Ising model on the strained honeycomb lattice, with J₁, J₂, J₄, J₄′ and h

The infinite strained honeycomb lattice has sites (0,0), (0,2), repeated with periods (1,3) and (−1,3), with metric R² = 4x² + y². Each site has a spin σ = ±1, and H = Σ J σᵢσⱼ − Σ h σᵢ, counting each pair once, with couplings labelled by symmetry class.

class | R² | example | pairs per site
1 | 4 | (0,0) to (0,2) | 1/2
2 | 5 | (1,−1) to (0,0) | 1
4 | 16 | (0,0) to (2,0) | 1
4′ | 16 | (0,−4) to (0,0) | 1/2

Bound the ground-state energy per site, E₀, for (J₁, J₂, J₄, J₄′, h) = (4, 2, 2, −2, 9), (−4, 1, 1, 1, 4), (−6, 5, 2, 1, 4), (3, −1, 1, 1, 1), (12, 2, −5, −3, 7) and (10, 8, 3, −3, 18).

With spatial averages M = ⟨σ⟩ and C = ⟨σᵢσⱼ⟩, the energy per site is E = (1/2)J₁C₁ + J₂C₂ + J₄C₄ + (1/2)J₄′C₄′ − hM. An inequality that holds in every state of a small cluster can be averaged over all the cluster's symmetry images. That makes it a linear constraint on these moments in any configuration, periodic or not. Below, a, b, c, … are the values on a cluster's sites, in order, and brackets give the classes of their pairs. Each step adds a constraint that the last optimum violates, and minimizes E again. The steps were picked from a wider search, with the final certificate known.

For (4, 2, 2, −2, 9), E = −9M + 2C₁ + 2C₂ + 2C₄ − C₄′. Term by term, E ≥ −16 at the moments (M, C₁, C₂, C₄, C₄′) = (1, −1, −1, −1, 1).
On the pair a (0,0), b (2,0) [in class 4], L₁ = ⟨(1−a)(1−b)⟩ = 1 − 2M + C₄ ≥ 0. It was −2 at the last optimum; now linear programming gives E ≥ −12 at (1, −1, −1, 1, 1).
On (1,−1), (0,0) [in class 2], L₂ = ⟨(1−a)(1−b)⟩ = 1 − 2M + C₂ ≥ 0. It was −2; now E ≥ −8 at (1, −1, 1, 1, 1).
On (0,0), (0,2) [in class 1], L₃ = ⟨(1−a)(1−b)⟩ = 1 − 2M + C₁ ≥ 0. It was −2; now E ≥ −7 at (0, −1, −1, −1, 1).
On the triangle a (1,−1), b (0,0), c (2,0) [ab, ac in class 2; bc in 4], ⟨(a+b+c)²⟩ = 3 + 4C₂ + 2C₄ ≥ 1, as the sum is odd, so L₄ = 1 + 2C₂ + C₄ ≥ 0. It was −2; now E ≥ −6 at (1/3, −1/3, −1/3, −1/3, 1).
On a (−1,−1), b (1,−1), c (0,0), d (0,2), e (1,3), add these lines, whose means follow the arrows:
  −(a + b + c + d) → −4M
  cd → C₁
  2de + ac + bc → 4C₂
  ab → C₄
  −2be → −2C₄′
  ad − bd → 0, in a further class 3, with R² = 13
Over 2⁵ states the least sum is −4, so L₅ = 4 − 4M + C₁ + 4C₂ + C₄ − 2C₄′ ≥ 0. It was −4/3; now E ≥ −11/2 at (1/2, 0, 0, 0, 1).
The certificate is E + 11/2 = (13/8)L₁ + (1/2)L₂ + (13/8)L₃ + (3/8)L₅ + (1/4)(1 − C₄′), in which no term is negative. From above, a search of periodic cells suggests σ = −1 only at (0,0), (2,2), with periods (2,6), (−2,6) (8-site cell). Per cell 2 of 4, 4 of 8, 4 of 8 and 0 of 4 pairs are antiparallel, which matches the optimum, so E₀ = −11/2.
Relative to the ordering energy (a uniformly random configuration’s energy minus this one’s), 11/2, the gap went 191%, 118%, 45%, 27%, 9.1%, 0, and dropping one constraint reopens it to 45% (L₁), 9.1% (L₂), 45% (L₃) or 9.1% (L₅). For general couplings the multipliers are (6J₄ + h − J₁ − 2J₂)/8 on L₁, (h − J₁ − 2J₄)/2 on L₂, (3J₁ − 2J₂ − 2J₄ + h)/8 on L₃, (J₁ + 2J₂ + 2J₄ − h)/8 on L₅ and (h − J₁ − 2J₂ − 2J₄ − 2J₄′)/4 on (1 − C₄′). Varying h alone, the proof holds for 8 ≤ h ≤ 12. Below 8 the structure is beaten by σ = −1 only where x + y ≡ 0 mod 4 (4-site cell), with moments (0, −1, 0, −1, 1). Above 12 it is beaten by σ = +1 everywhere, with moments (1, 1, 1, 1, 1).

For (−4, 1, 1, 1, 4), E = −4M − 2C₁ + C₂ + C₄ + (1/2)C₄′. With L₁ to L₅, E ≥ −9/2 at (1, 1, 1, 1, −1).
On (0,−4), (0,0) [in class 4′], L₆ = ⟨(1−a)(1−b)⟩ = 1 − 2M + C₄′ ≥ 0. It was −2; now E ≥ −25/6 at (1/3, 1, −1/3, −1/3, −1/3).
On a (1,−1), b (0,0), c (2,0), d (0,2), e (1,3), add:
  −(a + b + c + e) → −4M
  −2bd → −2C₁
  2de + ab + ac → 4C₂
  bc → C₄
  ae → C₄′
  ce − be → 0, in class 3
Over 2⁵ states the least sum is −4, so L₇ = 4 − 4M − 2C₁ + 4C₂ + C₄ + C₄′ ≥ 0. It was −4/3; now E ≥ −4 at (1/2, 1, 0, 0, 0).
The certificate is E + 4 = (7/8)L₁ + (1/2)L₂ + (3/8)L₆ + (1/8)L₇ + (7/4)(1 − C₁). Take σ = −1 only at (0,0), (0,2), with periods (2,6), (−2,6) (8-site cell). Per cell 0 of 4, 4 of 8, 4 of 8 and 2 of 4 pairs are antiparallel, which matches the optimum, so E₀ = −4.
Relative to the ordering energy, 4, the gap went 13%, 4.2%, 0, and dropping one constraint reopens it to 38% (L₁), 13% (L₂), 13% (L₆) or 4.2% (L₇). The simpler choice of σ = −1 only where 3x − y ≡ 0, 10 mod 12 (4-site cell) has moments (0, 1, 0, −1, −1), so the certificate's nonzero term is L₂ = 1, and it lies (1/2)·1 = 1/2 above the lower bound.

For (−6, 5, 2, 1, 4), E = −4M − 3C₁ + 5C₂ + 2C₄ + (1/2)C₄′. With L₁ to L₇, E ≥ −37/6 at (1/3, 1, −1/3, −1/3, 1).
The certificate is E + 37/6 = (1/3)L₁ + (2/3)L₂ + (7/6)L₄ + (1/2)L₇ + 2(1 − C₁). Take σ = −1 only where x ≡ 0 mod 3 (6-site cell). Per cell 0 of 3, 4 of 6, 4 of 6 and 0 of 3 pairs are antiparallel, which matches the optimum, so E₀ = −37/6.
Relative to the ordering energy, 37/6, dropping one constraint reopens the gap to 5.4% (L₁), 22% (L₄) or 11% (L₇). Dropping just L₂ costs nothing. As C₄′ = 1 − 2L₂ − L₄ + L₇ − 2(1 − C₁), and C₄′ ≤ 1 always, any configuration within ε of E₀ has 1 − 3ε ≤ C₄′ ≤ 1.

For (3, −1, 1, 1, 1), E = −M + (3/2)C₁ − C₂ + C₄ + (1/2)C₄′. With L₁ to L₇, E ≥ −4 at (0, −1, 1, −1, −1).
On the sites of L₄, (b+c−a)² ≥ 1 gives L₈ = 1 − 2C₂ + C₄ ≥ 0. It was −2; now E ≥ −3 at (0, −1, 0, −1, −1).
The certificate is E + 3 = (1/2)L₁ + (1/2)L₈ + (3/2)(1 + C₁) + (1/2)(1 + C₄′). Take σ = −1 only where 3x + 2y ≡ 0, 1, 3, 10 mod 12 (8-site cell). Per cell 4 of 4, 4 of 8, 8 of 8 and 4 of 4 pairs are antiparallel, which matches the optimum, so E₀ = −3.
Relative to the ordering energy, 3, the gap went 33%, 0, and dropping one constraint reopens it to 33% (L₈). Dropping just L₁ costs nothing. For general couplings the multipliers are (J₂ + 2J₄)/2 on L₁, (h − J₂ − 2J₄)/2 on L₃, −J₂/2 on L₈, (J₁ + J₂ + 2J₄ − h)/2 on (1 + C₁) and J₄′/2 on (1 + C₄′). Varying J₄ alone, the proof holds for 1/2 ≤ J₄ ≤ 1. Below 1/2 the structure is beaten by σ = −1 only where y ≡ 0, 5 mod 6 (4-site cell), with moments (0, −1, 1, 1, −1).

For (12, 2, −5, −3, 7), E = −7M + 6C₁ + 2C₂ − 5C₄ − (3/2)C₄′. With L₁ to L₈, E ≥ −27/2 at (0, −1, −1/2, 1, 1).
On a (1,3), b (1,−1), c (0,0), d (0,2) [cd in 1; bc, da in 2; ab in 4′], one of a = b, b ≠ c, c ≠ d, d ≠ a must fail. Their failure rates obey (1 − C₄′)/2 + 2(1 + C₂)/2 + (1 + C₁)/2 ≥ 1, or L₉ = 2 + C₁ + 2C₂ − C₄′ ≥ 0. It was −1; now E ≥ −25/2 at (0, −1, 0, 1, 1).
The certificate is E + 25/2 = (7/2)L₃ + L₉ + (3/2)(1 + C₁) + 5(1 − C₄) + (1/2)(1 − C₄′). Take σ = −1 only where y ≡ 0, 1 mod 4 (8-site cell). Per cell 4 of 4, 4 of 8, 0 of 8 and 0 of 4 pairs are antiparallel, which matches the optimum, so E₀ = −25/2.
Relative to the ordering energy, 25/2, the gap went 8.0%, 0, and dropping one constraint reopens it to 40% (L₃) or 8.0% (L₉). The simpler choice of σ = −1 only where y ≡ 2 mod 3 (2-site cell) has moments (0, −1, −1, 1, −1), so the certificate's nonzero term is 1 − C₄′ = 2, and it lies (1/2)·2 = 1 above the lower bound.

For (10, 8, 3, −3, 18), E = −18M + 5C₁ + 8C₂ + 3C₄ − (3/2)C₄′. With L₁ to L₉, E ≥ −71/6 at (1/3, −1/3, −1/3, −1/3, 1/3).
On a (1,−3), b (1,−1), c (0,0), d (2,0), e (1,3), add:
  e − a − 2(b + c + d) → −6M
  ab → C₁
  2(bc + bd) → 4C₂
  2cd → 2C₄
  −be → −C₄′
  ac + ad − (ce + de) → 0, in class 3
Over 2⁵ states the least sum is −4, so L₁₀ = 4 − 6M + C₁ + 4C₂ + 2C₄ − C₄′ ≥ 0. It was −2/3; now E ≥ −111/10 at (1/5, −3/5, −3/5, 1/5, 1/5).
On a cluster of 9 sites, optimized weights (not listed), checked on all 2⁹ states, give L₁₁ = 17 − 24M + 6C₁ + 16C₂ + 4C₄ − 3C₄′ ≥ 0. It was −4/5; now E ≥ −11 at (1/4, −1/2, −1/2, 0, 0).
The certificate is E + 11 = L₂ + (25/8)L₃ + (1/4)L₄ + (9/8)L₁₀ + (1/8)L₁₁. Take σ = −1 only where 3x − 7y ≡ 0, 6, 22, 28, 30, 46 mod 48 (16-site cell). Per cell 6 of 8, 12 of 16, 8 of 16 and 4 of 8 pairs are antiparallel, which matches the optimum, so E₀ = −11.
Relative to the ordering energy, 11, the gap went 7.6%, 0.91%, 0, and dropping one constraint reopens it to 4.5% (L₂), 32% (L₃), 0.91% (L₄), 4.5% (L₁₀) or 0.91% (L₁₁). For general couplings the multipliers are (2J₄′ + h − J₁)/2 on L₂, (5J₁ − 6J₂ + 12J₄ + 14J₄′ + 3h)/16 on L₃, (J₁ + 2J₂ + 4J₄ + 6J₄′ − h)/8 on L₄, (12J₄ + 3h − 3J₁ − 6J₂ − 2J₄′)/16 on L₁₀ and (J₁ + 2J₂ − 4J₄ − 2J₄′ − h)/16 on L₁₁. Varying J₂ alone, the proof holds for 7 ≤ J₂ ≤ 11. Below 7 the structure is beaten by σ = −1 only at (0,0), (2,2), with periods (2,6), (−2,6) (8-site cell), with moments (1/2, 0, 0, 0, 1).

The searches whose results were kept took 0.6 s.